First stop band of a dielectric stack of three layers

An infinite stack of period 1 has thicknesses d = 0.2, 0.6 and 0.2 and permittivities ε = 4, 12 and 2.25. Let ν be the period over the vacuum wavelength, and λ = (2πν)². At normal incidence −(p u′)′ = λ w u, with p = 1 and w = ε. Bound the edges ν₁ and ν₂ of the first gap.

Bounds are rounded outwards (lower ones down, upper ones up). Percentages come from the printed numbers, and those after “at least” are rounded down.

The edges are the two lowest antiperiodic eigenvalues λⱼ = 1/xⱼ, and by Hadamard's theorem the period's transfer matrix has (2 + tr T)/4 = Π(1 − λxⱼ). A layer with r = d/p, m = wd and φ² = λrm multiplies (u, pu′) by [[cos φ, r sin φ/φ], [−λm sin φ/φ, cos φ]]. The running product T is a power series with exact rational coefficients, shown here cut short and rounded:

through layer | r | m | T₁₁ | T₁₂ | T₂₁ | T₂₂
1 | 0.2 | 0.8 | 1 − 0.08λ + 0.0010667λ² | 0.2 − 0.0053333λ | −0.8λ + 0.021333λ² | 1 − 0.08λ + 0.0010667λ²
2 | 0.6 | 7.2 | 1 − 2.72λ + 1.3099λ² | 0.8 − 0.91733λ | −8λ + 7.5093λ² | 1 − 3.68λ + 2.0267λ²
3 | 0.2 | 0.45 | 1 − 4.365λ + 2.9585λ² | 1 − 1.6923λ | −8.45λ + 9.1001λ² | 1 − 4.085λ + 2.6108λ²

The full, unrounded product has
(2 + tr T)/4 ≈ 1 − 2.1125 λ + 1.392319 λ² − 0.3612818 λ³ + 0.04999493 λ⁴ − 0.004297669 λ⁵ + …

The xⱼ are the Green's operator's eigenvalues, all positive, and Newton's identities give its traces sₙ = Σ xⱼⁿ:
s₁ = Σr Σm/4 = 1×8.45/4 = 2.1125
s₂ ≈ 2.1125 s₁ − 1.392319 × 2 ≈ 1.678018
s₃ ≈ 2.1125 s₂ − 1.392319 s₁ + 0.3612818 × 3 ≈ 1.687385
s₄ ≈ 2.1125 s₃ − 1.392319 s₂ + 0.3612818 s₁ − 0.04999493 × 4 ≈ 1.791493
s₅ ≈ 2.1125 s₄ − 1.392319 s₃ + 0.3612818 s₂ − 0.04999493 s₁ + 0.004297669 × 5 ≈ 1.957262

Since x₁ ≤ s₁, ν₁ ≥ 0.109 (Lyapunov, Krein). The ratio sₙ/sₙ₋₁ bounds x₁ from below, being a weighted mean of the xⱼ. Likewise the roots of (s₃ − xs₂)(s₅ − xs₄) = (s₄ − xs₃)² are Ritz values, and bound x₁ and x₂ from below. From these s₂ to s₅, x² − 1.64506x + 0.586618 ≈ 0, so x₁ ≥ 1.1224 and x₂ ≥ 0.522. Each leaves less of s₅ for the other: x₁⁵ + x₂⁵ ≤ s₅, with x₂ ≤ x₁, gives x₁ ≤ 1.1392 and x₂ ≤ 0.707. The exact traces confirm all four. Without rounding, in terms of ν = 1/(2π√x), and ending at other traces, against a true gap of about 0.05390 (uncertified, from the roots of 2 + tr T):

last trace | ν₁ | ν₂ | share of the gap proved
1 | ≥ 0.109 | ≥ 0.154 | none
2 | [0.139, 0.179] | ≥ 0.166 | none
3 | [0.145, 0.159] | ≥ 0.170 | 20.4%
4 | [0.1479, 0.1535] | [0.175, 0.359] | 39.9%
5 | [0.1491, 0.1503] | [0.189, 0.221] | 71.8%
6 | [0.14945, 0.14956] | [0.2001, 0.2056] | 93.8%
7 | [0.1494858, 0.1494941] | [0.20287, 0.20370] | 99.0%
8 | [0.1494886, 0.1494893] | [0.20331, 0.20344] | 99.9%
9 | [0.1494888, 0.1494889] | [0.203377, 0.203396] | 99.98%

Nine traces take 29 ms and forbid 0.1494889 < ν < 0.203377, a band 31% as wide as its central frequency. By their upper bounds, the two edges supply at least 53% and 28% of s₁, and 86% and 13% of s₃. The travel time is Σ√(rm) ≈ 0.400 + 2.08 + 0.300, so Bragg's condition gives ν ≈ 0.180, inside the gap.